Choosing N-representability conditions beyond P, Q and G: some out-of-plane π and unpaired electrons of Ni(CN)₃⁻

Ni(CN)₃⁻, trigonal planar at the metal. It lies in the xz plane. Bond lengths in Å: C2–N3, C4–N5, C6–N7 1.17. We keep 8 electrons in 8 delocalized ROHF/6-31G orbitals of the triplet, named by their main parts, and freeze the other 60. Filled in the mean field: 1 = πy(C2–N3) + πy(C4–N5) + πy(C6–N7), 2 = πy(C2–N3), 3 = πy(C4–N5) − πy(C6–N7). Half filled: 4 = dyz(Ni), 5 = d(Ni). Empty: 6 = πy*(C4–N5) + πy*(C6–N7) + πy*(C2–N3), 7 = πy*(C4–N5) − πy*(C6–N7), 8 = πy*(C4–N5) + πy*(C6–N7) − πy*(C2–N3).

H = Σ h_pq E_pq + ½ Σ (pq|rs)(E_pq E_rs − δ_qr E_ps), where E_pq = a_p†a_q + b_p†b_q, and a and b annihilate up and down electrons. Our bounds are for this finite model, defined by these rounded integrals, with h_pq = h_qp, (pq|rs) = (qp|rs) = (rs|pq) and all others zero. Repulsion integrals under 10 were replaced by their mean field. All energies are in millihartree.
h11 = −1753, h22 = −1747, h33 = −1737, h44 = −2798, h55 = −2748, h66 = −1424, h77 = −1421, h88 = −1408, h12 = 2, h14 = 24, h16 = −122, h18 = −7, h24 = −92, h26 = −14, h28 = 71, h37 = −128, h46 = −19, h48 = −66, h68 = −3
(11|11) = 268, (11|22) = 191, (11|33) = 286, (11|44) = 217, (11|55) = 221, (11|66) = 259, (11|77) = 293, (11|88) = 213, (22|22) = 407, (22|33) = 150, (22|44) = 221, (22|55) = 216, (22|66) = 243, (22|77) = 156, (22|88) = 373, (33|33) = 316, (33|44) = 211, (33|55) = 216, (33|66) = 265, (33|77) = 323, (33|88) = 183, (44|44) = 1032, (44|55) = 913, (44|66) = 231, (44|77) = 237, (44|88) = 240, (55|55) = 969, (55|66) = 233, (55|77) = 244, (55|88) = 235, (66|66) = 271, (66|77) = 281, (66|88) = 261, (77|77) = 345, (77|88) = 194, (88|88) = 365
(12|12) = 66, (13|13) = 162, (16|16) = 56, (17|17) = 64, (18|18) = 33, (23|23) = 27, (26|26) = 46, (27|27) = 11, (28|28) = 100, (36|36) = 56, (37|37) = 81, (38|38) = 22, (45|45) = 44, (67|67) = 148, (68|68) = 130, (78|78) = 61
(11|12) = −38, (11|68) = 51, (22|12) = 101, (22|18) = 11, (22|24) = −14, (22|26) = −23, (22|28) = 19, (22|37) = 11, (22|46) = 10, (22|68) = −138, (33|12) = −66, (33|16) = −11, (33|18) = −10, (33|26) = 15, (33|37) = −14, (33|68) = 89, (44|14) = −13, (44|16) = 51, (44|24) = 56, (44|26) = 11, (44|28) = −45, (44|37) = 50, (44|48) = 67, (55|14) = −11, (55|16) = 50, (55|24) = 49, (55|26) = 10, (55|28) = −44, (55|37) = 51, (55|48) = 57, (66|68) = 13, (77|12) = −67, (77|26) = 11, (77|28) = −12, (77|68) = 96, (88|12) = 75, (88|24) = −10, (88|26) = −13, (88|37) = 12, (88|68) = −108
(12|26) = −14, (12|28) = 10, (12|68) = −90, (13|17) = −19, (13|23) = −66, (13|36) = −28, (13|38) = −14, (13|67) = 150, (13|78) = 96, (16|18) = 21, (16|28) = −39, (16|37) = 64, (17|27) = −26, (17|36) = 59, (17|38) = 38, (17|67) = −12, (18|26) = −35, (18|28) = 28, (18|37) = 38, (23|36) = 12, (23|67) = −62, (23|78) = −39, (24|28) = −11, (24|68) = 10, (26|28) = −55, (26|37) = −23, (26|68) = 18, (27|36) = −24, (27|38) = −15, (28|37) = −19, (28|48) = −10, (28|68) = −13, (36|38) = 35, (36|67) = −21, (36|78) = −12, (46|68) = −10, (67|78) = 95

How cheaply can we bound the energy E of the lowest triplet to within 0.4? The variational 2-RDM (two-electron reduced density matrix) lower bound, or bootstrap, is a semidefinite program. Its unknowns are the one- and two-body moments (expectation values), and it minimizes ⟨H⟩ under conditions that the true state meets. The moments that it finds, the minimizer, need not be those of any state. They can be taken real, and averaged over spin rotations and the changes of orbitals' signs that leave H unchanged. For an open shell, averaging over rotations makes the program smaller but the bound weaker. We start with the sum rules ⟨N⟩ = 8, ⟨E_pq N⟩ = 8⟨E_pq⟩ and ⟨S²⟩ = 2, and with ⟨O†O⟩ ≥ 0 for every O that removes two electrons (the P condition), adds two (Q) or moves one (G). At each step we try further conditions, going on to larger ones, up to a limit, if none gains much. We shortlist them by their results, and from that list keep the cheapest that meets the target, or else the cheapest that gains at least three quarters as much as the best.

For orbital 1, say, α1 = a1†a1, β1 = b1†b1, α1′ = 1 − α1, n1 = E11, q1 = n1 − 1, S1 is its spin, and z1, s1 and d1 project on zero, single and double occupation. A configuration lists the number of electrons in each orbital. The upper bound comes from a trial state, here the lowest triplet eigenvector, at −9645.005. Its main configurations, with their weights rounded down, are 22211000 90.2%, 12111110 1.9%, 20211002 1.2%, 20211101 0.83%, 22011020 0.77%, 12111011 0.71%. Numbers are computed in floating point unless they are called proved. Proved bounds are rounded outwards. Unproved energies and gains can be off by 1 in their last digit, as we round them so that they add up. Working uses the printed numbers, an expectation value given without working uses the unrounded moments, and a 0 may be a small number rounded.

Step 1. P, Q and G give −9650.639, which leaves a gap of 5.634. We show a few of the moments, rounded, in units of 10⁻⁴. We mostly pick ones that differ a lot from the trial state's, or that a test below depends on.
moment | meaning | trial state | minimizer
d8 | orbital 8 doubly occupied | 182 | 300
S1·S5 | spin correlation of orbital 1 and d(Ni) | 0 | 164
S2·S4 | spin correlation of πy(C2–N3) and dyz(Ni) | −1 | −395
S3·S5 | spin correlation of orbital 3 and d(Ni) | 0 | 172
S4·S8 | spin correlation of dyz(Ni) and orbital 8 | −1 | −359
E84 | an electron from dyz(Ni) to orbital 8 | −52 | −96
E31² | a pair from orbital 1 to orbital 3 | 274 | 170
Against the trial state, the minimizer changes the terms of H that move no electrons by −4.68. Among the others, it saves most on moving an electron from dyz(Ni) to orbital 8 (−2.47), then a pair from orbital 1 to orbital 3 (−1.69), then an electron from πy(C2–N3) to dyz(Ni) (−1.56).

Erdahl's T1 condition is ⟨O†O + OO†⟩ ≥ 0 for any sum O of products of three annihilators. The three-body terms cancel. T2 is like T1, but for products of a creator followed by two annihilators. The negative eigenvalues of the whole T1 matrix, over spin orbitals, add up to −10277 in those units, with most weight on products of the orbitals 248 (9%), 238 (3%), 246 (3%) and 147 (3%). Those of T2 add up to −44167, led by 4†28 (2%), 2†24 (2%), 8†48 (2%) and 6†28 (1%).

To find the numbered tests, we scan thousands of simple inequalities at the minimizer, and pick a few that it breaks, favouring short ones with a large estimated gain.

(1) The spin of dyz(Ni) can couple to orbital 8 only while that holds one electron, and S4·S8 is −¾ in a singlet and ¼ in a triplet. So S4·S8 ≥ −¾ s8.
⟨¾ s8 + S4·S8⟩ = ¾(164) + (−359) = −236, which is impossible. The trial state gives 222.

(2) X = α4 + α8 − α2′ takes integer values, so X(X − 1) ≥ 0.
⟨½X(X − 1)⟩ = ⟨α2′ − α2′α4 − α2′α8 + α4α8⟩ = 395 − 320 − 321 + 53 = −193, which is impossible. The trial state gives 115.

Braces limit O to some orbitals. Three sets in braces give the orbitals for each of O's three factors. Doublet or quartet limits O to that spin. We can ask that a few orbitals have a positive reduced density matrix, with only the electron numbers and spins that the other orbitals can complete. Its higher moments are new unknowns, shared with any other condition on those orbitals.
A condition's cost is its number of Lagrange multipliers: one for an equation or inequality, and r(r + 1)/2 for each spin block with r rows, which makes 6304 for P, Q and G. Its least eigenvalue is that of its matrix at the current minimizer, in the moments' units, with a row for each distinct product of operators. Its gain is the rise in the bound when we add it and solve again. A density matrix has a row for each allowed state. Higher moments are chosen to make the least eigenvalue as large as possible, even where kept conditions share them.
To search for good orbitals for a type of condition, we estimate the gains of many choices, solve with up to three of the most promising, and list the best. Other candidates may just take the orbitals of a numbered test. In all we solve with 10 conditions, and list 7.
condition | cost | least eigenvalue | gain
density matrix of {4,8} | 15 | −39 | 0.202
(2) for every choice of orbitals | 56 | – | 0.621
T1 on {2,4,6,8} | 220 | −209 | 1.372
density matrices of {2,4,8}, {4,5,8} and {4,6,8} | 315 | −19 | 1.791
T1 on {1,2,4}{4,6,8}{1,2,4,8} | 616 | −219 | 2.705
doublet T2 on {2,4,6}†{2,8}{1,2,6,8} | 666 | −119 | 0.765
doublet T1 on {4,8}{1,2,4}{1,2,5,6,8} | 820 | −149 | 1.820
We keep T1 on {1,2,4}{4,6,8}{1,2,4,8}, and the gap falls to 2.929.

Step 2.
moment | meaning | trial state | minimizer
z2 | πy(C2–N3) empty | 261 | 314
S1·S4 | spin correlation of orbital 1 and dyz(Ni) | 1 | −128
S2·S4 | spin correlation of πy(C2–N3) and dyz(Ni) | −1 | −73
S5·S7 | spin correlation of d(Ni) and orbital 7 | 0 | 167
E82² | a pair from πy(C2–N3) to orbital 8 | −2270 | −2404

The negative eigenvalues of T1 add up to −5662, led by 147 (4%), 346 (4%), 258 (4%) and 368 (4%). Those of T2 add up to −23152, led by 7†57 (1%), 6†47 (1%), 4†17 (1%) and 4†36 (1%).

(3) The spin of πy(C2–N3) can't pair fully with orbital 1 and dyz(Ni) at once. They have spin j ≤ 1, and its product with a spin ½ is at least −(j + 1)/2. So S2·(S1 + S4) ≥ −s2.
⟨s2 + S1·S2 + S2·S4⟩ = 109 + (−76) + (−73) = −40, which is impossible. The trial state gives 75.

(4) While d(Ni) holds one electron, the other orbitals have spin ½ or 3/2, to make 1 in all. Then S5·S = ½(S² + S5² − (S − S5)²) is 1 or −½. So S5·S ≤ s5.
⟨S5·S⟩ = ⟨¾ s5 + S1·S5 + S2·S5 + S3·S5 + S4·S5 + S5·S6 + S5·S7 + S5·S8⟩ = ¾(9965) + 5 + 17 + 120 + 2487 + (−36) + 167 + 19 ≈ 10253
⟨s5 − S5·S⟩ = 9965 − 10253 = −288, which is impossible. The trial state gives 0.

We solve with 13 conditions, and list 9.
condition | cost | least eigenvalue | gain
(4) alone | 1 | – | 0.100
(4) for every choice of orbitals | 8 | – | 0.110
density matrix of {1,2,4} | 105 | −2.3 | 0.177
T1 on {3,4,5,8} | 220 | −50 | 0.132
density matrices of {1,2,3}, {2,4,8} and {3,4,5} | 315 | −7.3 | 0.290
T1 on {1,2}{1,3,8}{3,6,7} | 587 | −49 | 0.557
doublet T1 on {4,8}{1,2,4}{1,2,5,6,8} | 820 | −60 | 0.093
doublet T2 on {1,2,3,6,8}†{4,5}{4,5,6} | 820 | −44 | 0.272
quartet T2 on {1,2,4,8}†{1,4,6,8}{2,4,6,8} | 820 | −56 | 0.484
The last addition has cut the gain of doublet T1 on {4,8}{1,2,4}{1,2,5,6,8} from 1.820 to 0.093. We keep T1 on {1,2}{1,3,8}{3,6,7}, and the gap falls to 2.372.

Step 3.
moment | meaning | trial state | minimizer
z3 | orbital 3 empty | 178 | 220
S3·S4 | spin correlation of orbital 3 and dyz(Ni) | 0 | 136
S4·S6 | spin correlation of dyz(Ni) and orbital 6 | 1 | −141
S5·S6 | spin correlation of d(Ni) and orbital 6 | 0 | 171
E21 | an electron from orbital 1 to πy(C2–N3) | −12 | −17

The negative eigenvalues of T1 add up to −4545, led by 347 (5%), 156 (5%), 356 (5%) and 258 (5%). Those of T2 add up to −18089, led by 3†35 (1%), 5†36 (1%), 3†15 (1%) and 3†34 (1%).

(5) W = 3 S1·S3 − 5 S3·S4 vanishes unless orbital 3 has an unpaired electron. If only orbital 1 has one too, W ≥ −9/4, and if only 4 has, W ≥ −5/4. If both have, W is −½ in the quartet and −3 or 4 in the doublets. So W ≥ −3 s3.
⟨3 s3 + 3 S1·S3 − 5 S3·S4⟩ = 3(268) + 3(−165) − 5(136) = −371, which is impossible. The trial state gives 343. Mixing in 371/714 ≈ 52% of the trial state would repair it, so alone it can close at most that much of the gap.

We solve with 20 conditions, and list 12.
condition | cost | least eigenvalue | gain
(5) alone | 1 | – | 0.010
density matrices of {2,4,8} and {4,6,8} | 210 | −3.0 | 0.231
T1 on {1,2,4,5} | 220 | −34 | 0.115
(5) for every choice of orbitals | 336 | – | 0.012
doublet T2 on {1,2,6,8}†{4}{2,4,6,8} | 406 | −70 | 0.279
T1 on {2,4}{6,7,8}{1,2,3,4} | 786 | −110 | 0.407
quartet T2 on {1,2,4,8}†{1,4,6,8}{2,4,6,8} | 820 | −49 | 0.312
doublet T1 on {1,3}{6,7,8}{2,4,6,7} | 820 | −113 | 0.208
T1 on {2,3,4,5,7} | 875 | −56 | 0.187
density matrix of {2,4,6,8} | 943 | −1.9 | 0.778
T2 on {1,2,6,8}†{4,6}{2,4,8} | 1200 | −71 | 0.304
T1 on {1,2,3,4}{4,6,7,8}{4,6,7,8} | 2061 | −113 | 0.685
We keep the density matrix of {2,4,6,8}, and the gap falls to 1.594.

Step 4. The unit is now 10⁻⁵.
moment | meaning | trial state | minimizer
q4q5 | excess electrons in dyz(Ni) times excess electrons in d(Ni) | 0 | −251
S1·S4 | spin correlation of orbital 1 and dyz(Ni) | 5 | −1881
S4·S6 | spin correlation of dyz(Ni) and orbital 6 | 6 | −1514
E21 | an electron from orbital 1 to πy(C2–N3) | −120 | −116
E54² | a pair from dyz(Ni) to d(Ni) | 0 | −312
Against the trial state, the minimizer changes the terms of H that move no electrons by +1.54. Among the others, it saves most on moving an electron from orbital 1 to πy(C2–N3) (−0.82), then a pair from orbital 3 to orbital 6 (−0.80), then two electrons from orbitals 1 and 3 to orbitals 7 and 8 (−0.74).

The negative eigenvalues of T1 add up to −34020, led by 258 (8%), 157 (7%), 347 (7%) and 346 (7%).

(6) An orbital that is empty or doubly occupied acts as a spin ½ (Anderson's pseudospin), which adding a pair flips. W = ¼[(n4 − 1)(n5 − 1) − (E45² + E54²)] is a product of the pseudospins of dyz(Ni) and d(Ni). It is ¼ or −¾ if neither is singly occupied, and otherwise 0. So W ≤ ¼(1 − s5).
⟨¼(1 − s5) − W⟩ = ⟨¼ − ¼ s5 − ¼ q4q5 + ½ E54²⟩ = 25000 − ¼(99700) − ¼(−251) + ½(−312) = −18.25, which is impossible. The trial state gives 0.

We solve with 7 conditions, and list 5.
condition | cost | least eigenvalue | gain
density matrix of {4,5} | 15 | −9.2 | 0.018
(6) for every choice of orbitals | 56 | – | 0.004
doublet T1 on {1,2,3}{1,2,4}{2,4,6,7,8} | 1711 | −1127 | 0.315
T1 on {1,2,3}{2,4,7}{4,6,7,8} | 1872 | −1093 | 0.436
density matrices of {1,2,3,4} and {4,6,7,8} | 1886 | −19 | 0.394
We keep T1 on {1,2,3}{2,4,7}{4,6,7,8}, and the gap falls to 1.158.

Step 5. The unit is now 10⁻⁴.
moment | meaning | trial state | minimizer
S2·S5 | spin correlation of πy(C2–N3) and d(Ni) | 0 | −327
S5·S8 | spin correlation of d(Ni) and orbital 8 | 0 | −203
E21 | an electron from orbital 1 to πy(C2–N3) | −12 | −14
E54² | a pair from dyz(Ni) to d(Ni) | 0 | −26
E21q5 | an electron from orbital 1 to πy(C2–N3), times excess electrons in d(Ni) | 0 | −18

The negative eigenvalues of T1 add up to −2252, led by 258 (20%), 357 (10%), 256 (10%) and 157 (8%). Those of T2 add up to −8141, led by 2†25 (8%), 5†28 (6%), 3†35 (3%) and 5†26 (3%).

(7) This tests the amplitude for moving a pair from dyz(Ni) to d(Ni) with the T1 operators u = a2a5b5, v = a1a5b5 and w = a2a4b4, writing (u,v) for ⟨u†v + vu†⟩.
(u,u) = ⟨α2α5β5 + α2′α5′β5′⟩ = ⟨α2′ − α2′α5 − α2′β5 + α5β5⟩ = 351 − 287 − 69 + 13 = 8
(v,v) = ⟨α1α5β5 + α1′α5′β5′⟩ = ⟨α1′ − α1′α5 − α1′β5 + α5β5⟩ = 331 − 133 − 206 + 13 = 5
(w,w) = ⟨α2α4β4 + α2′α4′β4′⟩ = ⟨α2′ − α2′α4 − α2′β4 + α4β4⟩ = 351 − 186 − 175 + 22 = 12
(u,v) = ⟨−a2†a1 + a2†a1α5 + a2†a1β5⟩ = −(−7) + 44 + (−61) = −10
(u,w) = ⟨a5†b5†b4a4⟩ = −13
(v,w) = 0
For O = 2u + v + w, (O,O) = 4(8) + 5 + 12 + 4(−10) + 4(−13) + 2(0) = −43, which is impossible. The trial state gives 1.5.

(8) The spin of πy(C2–N3) can't pair fully with orbital 1 and d(Ni) at once. They have spin j ≤ 1. So S2·(S1 + S5) ≥ −s2.
⟨s2 + S1·S2 + S2·S5⟩ = 152 + (−78) + (−327) = −253, which is impossible. The trial state gives 76.

We solve with 18 conditions, and list 12.
condition | cost | least eigenvalue | gain
(7) alone | 1 | – | 0.013
(8) for every choice of orbitals | 168 | – | 0.001
doublet T2 on {2,4,5,6,8}†{4,5}{4,5} | 210 | −19 | 0.034
density matrices of {1,2,5}, {2,4,5} and {2,5,8} | 315 | −11 | 0.048
quartet T2 on {1,2,4,5,8}†{1,6,8}{2,6,8} | 465 | −98 | 0.050
density matrix of {2,4,5,8} | 943 | −3.1 | 0.265
T1 on {1,2,3,6,7,8} | 2695 | −10 | 0.220
quartet T2 on {1,2,4,6,7,8}†{1,3,6,7,8}{2,3,6,7,8} | 4095 | −12 | 0.280
doublet T2 on {1,2,3,4,5,8}†{4,5}{1,2,3,4,5} | 4656 | −215 | 0.056
T1 on {1,2,3,4,6,7,8} | 6958 | −21 | 0.520
doublet T2 on {1,2,3,5,6,7}†{1,2,3}{3,6,7,8} | 9591 | −159 | 0.137
T2 on {1,2,4,7,8}†{1,2,3,7}{1,3,6,8} | 12015 | −11 | 0.207
We keep T1 on {1,2,3,4,6,7,8}, and the gap falls to 0.638.

Step 6. The unit is now 10⁻⁵.
moment | meaning | trial state | minimizer
s4 | dyz(Ni) singly occupied | 99932 | 99787
S2·S5 | spin correlation of πy(C2–N3) and d(Ni) | 2 | −3150
S3·S5 | spin correlation of orbital 3 and d(Ni) | 1 | 1706
S4·S5 | spin correlation of dyz(Ni) and d(Ni) | 24983 | 24956
E31E76 | electrons from orbital 1 to orbital 3 and from orbital 6 to orbital 7 | −5036 | −5143

The negative eigenvalues of T1 add up to −17781, led by 258 (22%), 357 (14%), 157 (11%) and 256 (11%). Those of T2 add up to −61430, led by 2†25 (10%), 5†28 (7%), 7†57 (4%) and 5†37 (4%).

(9) The spin of d(Ni) can couple to dyz(Ni) only while that holds one electron. So S4·S5 ≤ ¼ s4.
⟨¼ s4 − S4·S5⟩ = ¼(99787) − 24956 = −9.25, which is impossible. The trial state gives 0.

T2′ extends T2 by letting each of its two squares add its own single annihilators, on any of the same orbitals, to O.
We solve with 12 conditions, and list 10.
condition | cost | least eigenvalue | gain
(9) alone | 1 | – | 0.006
doublet T1 on {2,5}{4,5,8}{4,5,8} | 120 | −143 | 0.032
density matrix of {1,2,6,8} | 943 | −1.8 | 0.090
density matrices of {1,2,4,5} and {1,2,6,8} | 1886 | −29 | 0.130
T1 on {1,2,4,5,6,7} | 2695 | −448 | 0.030
quartet T2 on {1,2,4,6,7,8}†{1,3,6,7,8}{2,3,6,7,8} | 4095 | −23 | 0.041
doublet T1 | 14196 | −1617 | 0.108
all of T1 | 15792 | −1617 | 0.108
quartet T2 | 25200 | −1463 | 0.084
T2′ on {1,2,3,4,6,7,8}†{1,4,5,8}{2,3,4,5,8} | 32112 | −2475 | 0.042
We keep the density matrices of {1,2,4,5} and {1,2,6,8}, and the gap falls to 0.508.

Step 7. The unit is now 10⁻⁴.
moment | meaning | trial state | minimizer
S2·S4 | spin correlation of πy(C2–N3) and dyz(Ni) | −1 | −13
S3·S5 | spin correlation of orbital 3 and d(Ni) | 0 | 13
S4·S7 | spin correlation of dyz(Ni) and orbital 7 | 0 | 13
E31E76 | electrons from orbital 1 to orbital 3 and from orbital 6 to orbital 7 | −504 | −521
E61E73 | electrons from orbital 1 to orbital 6 and from orbital 3 to orbital 7 | −1511 | −1568
Against the trial state, the minimizer changes the terms of H that move no electrons by +1.95. Among the others, it saves most on moving two electrons from orbitals 1 and 6 to orbitals 3 and 7 (−0.51), then two electrons from orbitals 1 and 3 to orbitals 6 and 7 (−0.29), then two electrons from orbitals 3 and 6 to orbitals 1 and 7 (−0.28).

The negative eigenvalues of T1 add up to −133, led by 258 (23%), 256 (12%), 458 (9%) and 245 (6%).

condition | cost | least eigenvalue | gain
density matrices of {1,2,3}, {4,5,6}, {4,5,8} and {5,6,8} | 420 | −3.1 | 0.002
doublet T1 | 14196 | −31 | 0.063
all of T1 | 15792 | −31 | 0.063
We keep doublet T1, and the gap falls to 0.445.

In one more step we solve with 2 conditions, but the one that we would keep narrows the gap by only 8%. We stop without it.

These seven additions cost 27058, and fall short of the target. Leaving out each addition in turn would lose 0.000, 0.000, 0.205, 0.000, 0.005, 0.085 and 0.063. For comparison, P, Q and G would leave 0.694 with all of T1 at a cost of 15792, or 0.074 with all of T2′ at a cost of 164856.

For the member of the multiplet with Sz = S, which S₊ annihilates, instead of the average over rotations, P, Q and G alone would cost 18200 and leave an energy gap of 1.838.

For the conditions that we kept, the Lagrange multipliers write H as a constant plus terms with nonnegative expectation values (a sum-of-squares certificate, too long to print). Rounding them and the trial state, checking in exact arithmetic and rounding the result outwards proves −9645.450 ≤ E ≤ −9645.004.
Evaluating the certificate in the trial state shows where the remaining gap is, rounded so as to add up: 0.023 in P, 0.009 in Q, 0.128 in G, 0.066 in the density matrix of {2,4,6,8}, 0.047 in T1 on {1,2,3,4,6,7,8}, 0.046 in the density matrices of {1,2,4,5} and {1,2,6,8} and 0.126 in doublet T1. The other conditions have under 0.001 each.